Contact forces on a line: energy bounds for ABCD with masses 2 : 2 : 1 : 1

Particles on a continuous line, at zero total momentum, have H = Σpᵢ²/2mᵢ − Σgᵢⱼ δ(xᵢ − xⱼ), with ħ = 1, masses m_A = 2, m_B = 2, m_C = 1 and m_D = 1, and couplings g_AB = 3, g_AC = 1, g_AD = 1, g_BC = 1, g_BD = 2 and g_CD = 2. Bound the bottom E of the spectrum of ABCD, and test its stability.

Bounds given as decimals are rounded outwards (lower ones down, upper ones up), and decimal values of ε down. Percentages come from the printed numbers.

Pairs. If the kinetic energy is shared out as Σaᵢⱼpᵢⱼ², with pᵢⱼ conjugate to xᵢ − xⱼ, each attractive pair contributes at least −g²/4a. With μ the reduced mass, the naive a = 1/(6μ) drops the pairs' overall motion, and Hall and Post's a = (mᵢ + mⱼ)/(2μΣm) does not. Their optimized version also mixes spectators' momenta into each pᵢⱼ (particles are numbered alphabetically). Percentages are gaps to the best upper bound, relative to its size.
The attractive pairs AB, AC, AD, BC, BD and CD get a = (1/6, 1/4, 1/4, 1/4, 1/4, 1/3) and E ≥ −27/2 − 1 − 1 − 1 − 4 − 3 = −47/2 (114%), or a = (1/3, 3/8, 3/8, 3/8, 3/8, 1/3) and E ≥ −27/4 − 2/3 − 2/3 − 2/3 − 8/3 − 3 = −173/12 (31%). With p₁₂ = (p₁ − p₂)/2 − (1/41)p₃ − (5/82)p₄, p₁₃ = (p₁ − p₃)/2 + (33/109)p₂ + (19/109)p₄, p₁₄ = (p₁ − p₄)/2 + (43/178)p₂ + (9/89)p₃, p₂₃ = (p₂ − p₃)/2 + (34/107)p₁ + (43/214)p₄, p₂₄ = (p₂ − p₄)/2 + (2/7)p₁ + (5/42)p₃ and p₃₄ = (p₃ − p₄)/2 − (10/127)p₁ − (23/254)p₂, the shares can be a = (0.4479, 0.2398, 0.2234, 0.2443, 0.4267, 0.5260), rounded down, and E ≥ −12.46 (14%).

Orderings. Cut space into the orderings of the particles, and split each contact's g into shares y and y′ for the two orderings that meet there. In one ordering, give the particles numbers u that step up by y from left to right. Completing the squares |∂ᵢΨ + 2mᵢuᵢΨ|², with Σmu shifted to 0, absorbs those shares and leaves the energy ε = −2[Σmu² − (Σmu)²/Σm], so E ≥ min ε. One choice is y = g/2. Another is Barta's, 2mᵢuᵢ = −∂ᵢ ln ψ for ψ = exp(−Σκᵢⱼ|xᵢ − xⱼ|) with κ = μg, and then ε is ψ's local energy. Mirror images are counted together.
Here κ = 3 (AB), 2/3 (AC), 2/3 (AD), 2/3 (BC), 4/3 (BD) and 1 (CD).
ordering | ε for y = g/2 | 2mu from ψ | its ε
ABCD | −41/3 | −13/3, 1, 1/3, 3 | −19/2
ABDC | −19 | −13/3, 1, 1, 7/3 | −49/6
ACBD | −23/4 | −13/3, −1, 7/3, 3 | −199/18
ACDB | −41/3 | −13/3, −1, 1/3, 5 | −23/2
ADBC | −89/12 | −13/3, −5/3, 11/3, 7/3 | −73/6
ADCB | −9 | −13/3, −5/3, 1, 5 | −77/6
BACD | −41/3 | −5, 5/3, 1/3, 3 | −23/2
BADC | −41/3 | −5, 5/3, 1, 7/3 | −61/6
BCAD | −11/3 | −5, −1, 3, 3 | −27/2
BDAC | −7 | −5, −1/3, 3, 7/3 | −203/18
CABD | −41/3 | −7/3, −3, 7/3, 3 | −65/6
CBAD | −43/4 | −7/3, −11/3, 3, 3 | −77/6
Halving is limited by ABDC, where u = (0, 3/2, 5/2, 7/2) and E ≥ −2[23 − 9²/6] = −19 (73%). Barta's choice is limited by BCAD, and gives E ≥ −27/2 (23%).

Best shares. Maximizing min ε, with y + y′ ≥ g at each contact, is a convex problem, whose solution is rounded here. The last column compares its multipliers with the orderings' probabilities in the best one-term trial state, each rounded so that they add up to 1.
ordering | y | ε | probability
ABCD | 1.445, 0.029, 1.283 | −11.00 | 0.093 / 0.097
ABDC | 1.411, 0.498, 0.717 | −11.01 | 0.105 / 0.122
ACBD | 0.654, 0.971, 1.002 | −11.01 | 0.066 / 0.065
ACDB | 0.504, 0.763, 0.998 | −11.01 | 0.042 / 0.040
ADBC | 0.39, 1.502, 0.36 | −11.01 | 0.077 / 0.075
ADCB | 0.29, 1.237, 0.64 | −11.01 | 0.040 / 0.037
BACD | 1.555, −0.058, 1.215 | −11.01 | 0.091 / 0.089
BADC | 1.589, 0.227, 0.785 | −11.00 | 0.101 / 0.112
BCAD | 0.74, 1.058, 0.71 | −11.00 | 0.060 / 0.055
BDAC | 1.169, 0.773, 0.496 | −11.01 | 0.074 / 0.074
CABD | 0.346, 1.426, 0.831 | −11.00 | 0.127 / 0.121
CBAD | 0.26, 1.574, 0.61 | −11.01 | 0.124 / 0.113
So E ≥ −11.01, and with six decimals in y, E ≥ −11.002 (0.29%, 0.09 s).

Upper bounds. The state exp(−Σ c × gap between neighbours) is continuous if each rate c depends only on the two groups that the gap separates, and an ordering then has weight Π1/c, as does its mirror image.
Barta's ψ has c = 13/3 (A|BCD), 5 (B|ACD), 7/3 (C|ABD), 3 (D|ABC), 10/3 (AB|CD), 16/3 (AC|BD) and 6 (AD|BC), and the weighted mean of its ε gives E ≤ −10.90. Rates (4.5, 4.9, 2.4, 3, 3.6, 5.4, 5.8) give −10.947, and a sum of six such terms gives −10.970 (3.2 s).

Result. The same method bounds the fragments, whose energies are the break-up thresholds. For the whole cluster, −11.002 ≤ E ≤ −10.970. The thresholds obey E(ABD) ≥ −7.274, E(ABC) ≥ −5.794, E(CD) + E(AB) ≥ −5.500 and E(BCD) ≥ −3.458, and the rest are no lower than the last, so ABCD is stable by at least 3.6.